Quantum Max Cut on a graph with 13 vertices and 24 edges, with weights

On 13 qubits, hᵢⱼ = (1 − SWAPᵢⱼ)/2 projects on a singlet. Bound the top eigenvalue λ of Σ w hᵢⱼ over the 24 edges:
w = 3 on 1–6, 1–8, 2–3, 2–13, 3–8, 4–5, 4–9, 5–8, 6–7, 7–8, 8–9, 8–13
w = 2 on 7–11, 9–10, 12–13
w = 1 on 1–2, 2–10, 3–4, 4–11, 5–6, 6–12, 10–11, 10–12, 11–12

Bounds are rounded outwards (lower ones down, upper ones up). Percentages come from the printed bounds, and the share of λ that the matching achieves is rounded down.

Any state's score bounds λ from below. A maximum cut, {1,3,5,7,9,12,13} | {2,4,6,8,10,11}, misses 2–10, 4–11, 10–11, 12–13, and scores 46/2 as a product state. Singlets on the matching 1–6, 2–3, 4–9, 5–8, 7–11, 12–13 leave 1/4 on the other edges, and score 16 + 35/4 = 24.75.

From above, a star of d edges has Σh ≤ (d+1)/2, so the positive parts of 2⟨h⟩ − 1 form a fractional matching. Its dual, yᵢ + yⱼ ≥ w with y = 3/2 on {1…9,13} and 1/2 on {10,11,12}, gives λ ≤ (51 + 16.5)/2 = 33.75.

Squares of Hermitian operators are nonnegative, and expand by h² = h and {hᵢⱼ, hᵢₖ} = (hᵢⱼ + hᵢₖ − hⱼₖ)/2. Images are under the 3 symmetries generated by (1 3 5)(2 4 6)(7 13 9)(10 11 12).
  (10 − 2(h₁,₂ + h₂,₁₀) − 7h₂,₃ − 4h₂,₁₃)² = 100 − 23(h₁,₂ + h₂,₁₀) − 63h₂,₃ − 42h₂,₁₃ − 7(h₁,₃ + h₃,₁₀) − 2h₁,₁₀ − 4(h₁,₁₃ + h₁₀,₁₃) − 14h₃,₁₃, weight 4, 3 images
  (2 − (h₁,₈ + h₃,₈ + h₅,₈))² = 4 − 2(h₁,₈ + h₃,₈ + h₅,₈) − 0.5(h₁,₃ + h₁,₅ + h₃,₅), weight 15
  (9 − 3(h₁,₈ + h₃,₈ + h₅,₈) − 2(h₇,₈ + h₈,₉ + h₈,₁₃))² ≤ 81 − 27(h₁,₈ + h₃,₈ + h₅,₈) − 19(h₇,₈ + h₈,₉ + h₈,₁₃) (non-edges dropped), weight 9
  (3 − (h₂,₁₃ + h₈,₁₃) − 2h₁₂,₁₃)² = 9 − 3.5(h₂,₁₃ + h₈,₁₃) − 6h₁₂,₁₃ − 0.5h₂,₈ − (h₂,₁₂ + h₈,₁₂), weight 30, 3 images
  (3 − 2(h₁₀,₁₁ + h₁₀,₁₂ + h₁₁,₁₂))² = 9 − 6(h₁₀,₁₁ + h₁₀,₁₂ + h₁₁,₁₂), weight 15
The weighted sum is ≥ 0, with constant 3×4×100 + 15×4 + 9×81 + 3×30×9 + 15×9 = 2934. Dropping non-edges, each coefficient of −h should reach 91w:
  1–2, 3–4, 5–6: 4×23 = 92
  1–6, 2–3, 4–5: 4×63 = 252, short by 21 each
  1–8, 3–8, 5–8: 15×2 + 9×27 = 273
  2–10, 4–11, 6–12: 4×23 = 92
  2–13, 4–9, 6–7: 4×42 + 30×3.5 = 273
  7–8, 8–9, 8–13: 9×19 + 30×3.5 = 276
  7–11, 9–10, 12–13: 30×6 = 180, short by 2 each
  10–11, 10–12, 11–12: 15×6 = 90, short by 1 each
Since h ≤ 1, λ ≤ (2934 + 72)/91 < 33.0330.

Diagonalization certifies 29.4628 ≤ λ ≤ 29.4629. Measured from the lower end, the stars are 15% off and these squares 12%. At level k of a hierarchy, a semidefinite program finds the best sum of squares of degree-k polynomials in Paulis or swaps:
  Pauli level 1 (26 moments): λ ≤ 44.7485, 52% off
  swap level 1 (741 moments, 0.5 s): λ ≤ 30.3946, 3.2% off
  Pauli level 2 (741 moments, 2 s): λ ≤ 29.9961, 1.8% off

Uncertified ⟨h⟩ at swap level 1 (in brackets, one of several top eigenstates, symmetrized), for one edge of each symmetry class: 0.43 (0.44) on 1–2, 0.79 (0.72) on 1–6, 0.57 (0.57) on 1–8, 0.33 (0.29) on 2–10, 0.63 (0.69) on 2–13, 0.50 (0.52) on 7–8, 0.73 (0.55) on 7–11, 0.46 (0.48) on 10–11. The relaxation puts 24.238 on the 78 pairs within {1…13}, where a total spin ≥ 1/2 allows (13 − 1)(13 + 3)/8 = 24. That constraint alone gives 30.3261, closing 7% of the gap.

Total spin 13/2 scores 0. For each lower total spin S, the top eigenvalue, and its bound from swap level 1 with ⟨hS²⟩ = S(S+1)⟨h⟩ imposed:
  S = 11/2, irrep [12,1], dimension 13 − 1 = 12: x/2 ≈ 11.094, where x⁴ − 44x³ + 629x² − 3494x + 6123 = 0; bound 11.094
  S = 9/2, irrep [11,2], dimension 78 − 13 = 65: 17.022; bound 17.323
  S = 7/2, irrep [10,3], dimension 286 − 78 = 208: 22.244; bound 22.930
  S = 5/2, irrep [9,4], dimension 715 − 286 = 429: 26.491; bound 27.015
  S = 3/2, irrep [8,5], dimension 1287 − 715 = 572: 28.608; bound 29.280
  S = 1/2, irrep [7,6], dimension 1716 − 1287 = 429: 29.463; bound 30.324
Only S = 1/2 has a bound reaching λ.

By the printed squares alone, the matching achieves 24.75/33.0330 ≥ 74.9% of λ. With an integral matching the star formula would read (51 + 16)/2 = 33.5, and the squares prove that too.